Which excitation classes a density-matrix bound needs: H₂AlNH₂, (8e, 8o)

The model geometry is C2v, with these bond lengths in Å: Al–N 1.80; N–H1, N–H2 1.01; Al–H3, Al–H4 1.59. Angles: H1–N–Al 125°, H3–Al–N 121°. Dihedral: H1–N–Al–H3 −90°. H is the Coulomb Hamiltonian of 8 electrons in the 8 natural orbitals of a ¹A₁ CASSCF/cc-pVDZ solution, with 8 inner orbitals (5 a₁, 1 b₁, 2 b₂) kept full. This finite model is defined by its integrals in double precision, and its lower bounds say nothing about the continuum.

Orbitals (C2v labels; main atomic weights; outer means beyond the valence shells):
1 (b₂): N 2p
2 (a₁): σ(Al–N, N–H); N 2s 66%, H1/H2 1s 21%
3 (a₁): σ(Al–N, N–H); N 2p 68%, H1/H2 1s 18%
4 (b₁): σ(N–H); N 2p 60%, H1/H2 1s 38%
5 (b₁): σ*(N–H); H1/H2 1s 58%, N 2p 38%
6 (a₁): σ*(Al–N, N–H); H1/H2 1s 49%, N 2p 26%
7 (a₁): σ*(Al–N); Al 3p 25%, N 2s 22%, Al 3s 19%, non-valence 22%
8 (b₁): outer

The determinant Φ with occupations |22220000⟩ lies at −298.6979 hartree. E is H's lowest singlet eigenvalue, in millihartree (mEh) from there, and −E will be called the correlation energy. If operators are sorted by whether each index is filled or empty in Φ, which classes tighten the lower bound?

Energy bounds are rounded outwards (lower ones down, upper ones up). The gaps and percentages that follow come from the printed numbers.

⟨H⟩ is linear in the one- and two-electron density matrices (the moments), so its minimum under conditions that every state obeys is a lower bound, here certified in interval arithmetic. The minimizing moments are called the optimum. With annihilators a, occupations n = a†a and their total N, ⟨B†B⟩ ≥ 0 for any linear combination B of monomials aa (D), a†a† (Q) or a†a (G). For aaa (T1) or a†aa (T2), the three-electron terms cancel in ⟨B†B + BB†⟩ ≥ 0. The moments are spin-invariant, and obey the sum rules ⟨X(N − 8)⟩ = ⟨XS_z⟩ = 0 for X = 1 or a†a.

Full CI (508 ¹A₁ functions) gives a state Ψ with the leading weights |22220000⟩ 0.969, |22111100⟩ 0.0055, |22202000⟩ 0.0043, |21211010⟩ 0.0033, |21120110⟩ 0.0029, |22020200⟩ 0.0028 and occupations 1.999, 1.987, 1.976, 1.975, 0.022, 0.021, 0.016, 0.005. Ψ proves E ≤ −74.752 and is numerically exact, so a lower bound's gap to that is its own slack. DQG gives E ≥ −87.82 in 0.4 s, a gap of 13.068 mEh, or 17% of the correlation energy.

Write o for an annihilator on the filled orbitals 1, 2, 3 and 4, and v for one on the empty 5, 6, 7 and 8. The column Φ has ⟨B†B⟩, or ⟨B†B + BB†⟩, in Φ for a monomial B on distinct spin orbitals. Moments are uncertified. Barring one class of monomials from the B of DQG gives:
class | monomials | Φ | E ≥ without it | factor on the gap
oo (D) | C(8,2) = 28 | 1 | −91.60 | ×1.29
ov (D) | 8×8 = 64 | 0 | −88.63 | ×1.06
vv (D) | C(8,2) = 28 | 0 | −91.69 | ×1.30
o†o† (Q) | C(8,2) = 28 | 0 | −92.72 | ×1.37
o†v† (Q) | 8×8 = 64 | 0 | −88.61 | ×1.06
v†v† (Q) | C(8,2) = 28 | 1 | −92.47 | ×1.36
o†o (G) | 8×8 = 64 | 0 | −101.7 | ×2.06
o†v (G) | 8×8 = 64 | 0 | −316 | ×18.5
v†o (G) | 8×8 = 64 | 1 | −307 | ×17.8
v†v (G) | 8×8 = 64 | 0 | −104.8 | ×2.30

Without vv, the optimum violates D, for example on orbitals 4 [σ(N–H)], 5 [σ*(N–H)] and 8 [outer]. Take B₁ = a₄↓a₄↑, B₂ = a₅↓a₅↑ and B₃ = a₈↓a₈↑.
rounded mean of | Ψ | optimum
B₁†B₁ = n₄↑n₄↓ | 0.9818 | 0.9828
B₂†B₂ = n₅↑n₅↓ | 0.0053 | 0.0060
B₃†B₃ = n₈↑n₈↓ | 0.0017 | 0.0033
B₁†B₂ = a†₄↑a†₄↓a₅↓a₅↑ | −0.0660 | −0.0736
B₁†B₃ = a†₄↑a†₄↓a₈↓a₈↑ | −0.0283 | −0.0519
B₂†B₃ = a†₅↑a†₅↓a₈↓a₈↑ | 0.0027 | −0.0005
For B = B₁ + 6B₂ + 6B₃, the last column gives ⟨B†B⟩ = 0.9828 + 36×0.0060 + 36×0.0033 − 12×0.0736 − 12×0.0519 − 72×0.0005 = −0.2244, against 0.2966 in Ψ.

Without o†o†, the optimum violates Q, for example on orbitals 1 [N 2p], 4 [σ(N–H)], 5 [σ*(N–H)] and 7 [σ*(Al–N)]. Take B₁ = a†₇↑a†₇↓, B₂ = a†₄↑a†₅↓ and B₃ = a†₁↑a†₁↓.
rounded mean of | Ψ | optimum
B₁†B₁ = (1−n₇↑)(1−n₇↓) = 1 − n₇↑ − n₇↓ + n₇↑n₇↓ | 0.9881 | 0.9876
B₂†B₂ = (1−n₄↑)(1−n₅↓) = 1 − n₄↑ − n₅↓ + n₄↑n₅↓ | 0.0068 | 0.0055
B₃†B₃ = (1−n₁↑)(1−n₁↓) = 1 − n₁↑ − n₁↓ + n₁↑n₁↓ | 0.0006 | 0.0041
B₁†B₂ = a₇↓a₇↑a†₄↑a†₅↓ = a†₄↑a†₅↓a₇↓a₇↑ | 0.0000 | 0.0002
B₁†B₃ = a₇↓a₇↑a†₁↑a†₁↓ = a†₁↑a†₁↓a₇↓a₇↑ | −0.0187 | −0.0599
B₂†B₃ = a₅↓a₄↑a†₁↑a†₁↓ = a†₁↑a†₁↓a₅↓a₄↑ | 0.0000 | −0.0051
For B = B₁ + 7B₂ + 11B₃, the last column gives ⟨B†B⟩ = 0.9876 + 49×0.0055 + 121×0.0041 + 14×0.0002 − 22×0.0599 − 154×0.0051 = −0.3472, against 0.9825 in Ψ.

Without o†v, the optimum violates G, for example on orbitals 2, 3 [σ(Al–N, N–H)], 4 [σ(N–H)], 5 [σ*(N–H)], 6 [σ*(Al–N, N–H)] and 7 [σ*(Al–N)]. Take B₁ = a†₆↑a₃↑, B₂ = a†₂↑a₇↑ and B₃ = a†₄↓a₅↓.
rounded mean of | Ψ | optimum
B₁†B₁ = n₃↑(1−n₆↑) = n₃↑ − n₃↑n₆↑ | 0.985 | 0.952
B₂†B₂ = (1−n₂↑)n₇↑ = n₇↑ − n₂↑n₇↑ | 0.004 | 0.046
B₃†B₃ = (1−n₄↓)n₅↓ = n₅↓ − n₄↓n₅↓ | 0.008 | 0.042
B₁†B₂ = a†₃↑a₆↑a†₂↑a₇↑ = −a†₂↑a†₃↑a₇↑a₆↑ | −0.018 | −0.205
B₁†B₃ = a†₃↑a₆↑a†₄↓a₅↓ = −a†₃↑a†₄↓a₆↑a₅↓ | 0.043 | 0.182
B₂†B₃ = a†₇↑a₂↑a†₄↓a₅↓ = −a†₄↓a†₇↑a₅↓a₂↑ | −0.003 | 0.001
For B = B₁ + 2B₂ − 2B₃, the last column gives ⟨B†B⟩ = 0.952 + 4×0.046 + 4×0.042 − 4×0.205 − 4×0.182 − 8×0.001 = −0.252, against 0.813 in Ψ.

Now add one three-index class to DQG. An eigenvalue is the least value of a condition's mean square over B with coefficients of norm 1, here at the DQG optimum (– if above −10⁻⁵).
class | monomials | Φ | eigenvalue | E ≥ | gap closed
ooo (T1) | C(8,3) = 56 | 1 | – | −87.82 | 0%
oov (T1) | C(8,2)×8 = 224 | 0 | −0.0030 | −85.26 | 20%
ovv (T1) | 8×C(8,2) = 224 | 0 | −0.0037 | −84.09 | 29%
vvv (T1) | C(8,3) = 56 | 1 | – | −87.82 | 0%
o†oo (T2) | 8×C(8,2) = 224 | 0 | −0.0016 | −87.67 | 1.1%
o†ov (T2) | 8×8×8 = 512 | 0 | −0.0037 | −83.85 | 30%
o†vv (T2) | 8×C(8,2) = 224 | 1 | – | −87.82 | 0%
v†oo (T2) | 8×C(8,2) = 224 | 1 | – | −87.82 | 0%
v†ov (T2) | 8×8×8 = 512 | 0 | −0.0042 | −83.40 | 34%
v†vv (T2) | 8×C(8,2) = 224 | 0 | −0.0026 | −86.95 | 6.7%

Within v†ov, the DQG optimum violates T2, for example on orbitals 2 [σ(Al–N, N–H)], 4 [σ(N–H)], 5 [σ*(N–H)], 6 [σ*(Al–N, N–H)] and 7 [σ*(Al–N)]. Take B₁ = a†₇↓a₅↓a₂↑, B₂ = a†₆↓a₇↑a₄↓ and B₃ = a†₇↓a₇↑a₄↓, with {B₁†, B₂} = 0 (braces are anticommutators).
rounded mean of | Ψ | DQG
{B₁†, B₁} = n₂↑n₅↓(1−n₇↓) + (1−n₂↑)(1−n₅↓)n₇↓ = n₇↓ + n₂↑n₅↓ − n₂↑n₇↓ − n₅↓n₇↓ | 0.0104 | 0.0091
{B₂†, B₂} = n₄↓(1−n₆↓)n₇↑ + (1−n₄↓)n₆↓(1−n₇↑) | 0.0067 | 0.0036
{B₃†, B₃} = n₄↓n₇↑(1−n₇↓) + (1−n₄↓)(1−n₇↑)n₇↓ | 0.0036 | 0.0014
{B₁†, B₃} = [(1−n₇↓) + n₇↓]a†₂↑a†₅↓a₇↑a₄↓ = a†₂↑a†₅↓a₇↑a₄↓ | 0.0031 | 0.0035
{B₂†, B₃} = −[n₄↓n₇↑ − (1−n₄↓)(1−n₇↑)]a†₇↓a₆↓ = (1 − n₄↓ − n₇↑)a†₇↓a₆↓ | −0.0019 | −0.0022
For B = B₁ − B₂ − 2B₃, the last column gives ⟨B†B + BB†⟩ = 0.0091 + 0.0036 + 4×0.0014 − 4×0.0035 − 4×0.0022 = −0.0045, against 0.0115 in Ψ. Alone, this 3×3 block gives E ≥ −87.77, closing 0.4% of the gap.

Two classes in the same B also bring their cross terms. The best six of the 21 pairs within T1 or T2:
pair | their separate shares | E ≥ | gap closed
o†vv with v†ov | 0% and 34% | −80.25 | 58%
o†ov with v†vv | 30% and 6.7% | −80.56 | 56%
o†oo with v†ov | 1.1% and 34% | −80.75 | 54%
o†ov with v†ov | 30% and 34% | −81.07 | 52%
ovv with ooo | 29% and 0% | −81.16 | 51%
o†ov with v†oo | 30% and 0% | −81.45 | 49%

Across o†vv and v†ov, the DQG optimum violates T2, for example on orbitals 3 [σ(Al–N, N–H)], 4 [σ(N–H)], 5 [σ*(N–H)], 6 [σ*(Al–N, N–H)] and 8 [outer]. Take B₁ = a†₄↓a₈↑a₆↓, B₂ = a†₈↓a₅↓a₃↑ and B₃ = a†₅↑a₈↑a₃↑, with {B₁†, B₂} = 0.
rounded mean of | Ψ | DQG
{B₁†, B₁} = (1−n₄↓)n₆↓n₈↑ + n₄↓(1−n₆↓)(1−n₈↑) = n₄↓ − n₄↓n₆↓ − n₄↓n₈↑ + n₆↓n₈↑ | 0.9781 | 0.9795
{B₂†, B₂} = n₃↑n₅↓(1−n₈↓) + (1−n₃↑)(1−n₅↓)n₈↓ | 0.0091 | 0.0089
{B₃†, B₃} = n₃↑(1−n₅↑)n₈↑ + (1−n₃↑)n₅↑(1−n₈↑) | 0.0033 | 0.0015
{B₁†, B₃} = [n₈↑ + (1−n₈↑)]a†₅↑a†₆↓a₄↓a₃↑ = a†₅↑a†₆↓a₄↓a₃↑ | 0.0248 | 0.0377
{B₂†, B₃} = [n₃↑ + (1−n₃↑)]a†₅↑a†₅↓a₈↓a₈↑ = a†₅↑a†₅↓a₈↓a₈↑ | 0.0027 | 0.0033
For B = B₁ + 6B₂ − 17B₃, the last column gives ⟨B†B + BB†⟩ = 0.9795 + 36×0.0089 + 289×0.0015 − 34×0.0377 − 204×0.0033 = −0.2216, against 0.8654 in Ψ. Alone, this 3×3 block gives E ≥ −87.75, closing 0.5% of the gap.

Across o†ov and v†vv, the DQG optimum violates T2, for example on orbitals 2, 3 [σ(Al–N, N–H)], 4 [σ(N–H)], 5 [σ*(N–H)], 6 [σ*(Al–N, N–H)] and 7 [σ*(Al–N)]. Take B₁ = a†₆↓a₅↓a₅↑, B₂ = a†₃↓a₇↓a₂↑ and B₃ = a†₃↓a₅↓a₄↑, with {B₁†, B₂} = 0.
rounded mean of | Ψ | DQG
{B₁†, B₁} = n₅↑n₅↓(1−n₆↓) + (1−n₅↑)(1−n₅↓)n₆↓ = n₆↓ + n₅↑n₅↓ − n₅↑n₆↓ − n₅↓n₆↓ | 0.0122 | 0.0117
{B₂†, B₂} = n₂↑(1−n₃↓)n₇↓ + (1−n₂↑)n₃↓(1−n₇↓) | 0.0051 | 0.0040
{B₃†, B₃} = (1−n₃↓)n₄↑n₅↓ + n₃↓(1−n₄↑)(1−n₅↓) | 0.0059 | 0.0011
{B₁†, B₃} = [n₅↓ + (1−n₅↓)]a†₃↓a†₅↑a₆↓a₄↑ = a†₃↓a†₅↑a₆↓a₄↑ | 0.0034 | 0.0036
{B₂†, B₃} = [(1−n₃↓) + n₃↓]a†₂↑a†₇↓a₅↓a₄↑ = a†₂↑a†₇↓a₅↓a₄↑ | 0.0014 | 0.0022
For B = B₁ + B₂ − 3B₃, the last column gives ⟨B†B + BB†⟩ = 0.0117 + 0.0040 + 9×0.0011 − 6×0.0036 − 6×0.0022 = −0.0092, against 0.0416 in Ψ. Alone, this 3×3 block gives E ≥ −87.77, closing 0.4% of the gap.

From the best pair, classes are added according to the eigenvalue that they expose at the last optimum.
added | eigenvalue | spin-adapted operators | E ≥ | gap over −E | DQG gap closed | seconds
o†vv, v†ov | −0.0064 | 280 | −80.25 | 7.4% | 58% | 0.5
o†oo | −0.0021 | 368 | −76.738 | 2.7% | 85% | 1
o†ov | −0.00081 | 560 | −76.020 | 1.7% | 90% | 1.9
v†vv | −0.00035 | 648 | −75.186 | 0.58% | 97% | 2.8
v†oo | −0.00007 | 736 | −74.959 | 0.28% | 98% | 3.0
ooo, oov, ovv, vvv | not calculated | 960 | −74.959 | 0.28% | 98% | 3.9

With 29% of the operators, o†vv and v†ov bring 59% of what all of T1 and T2 bring.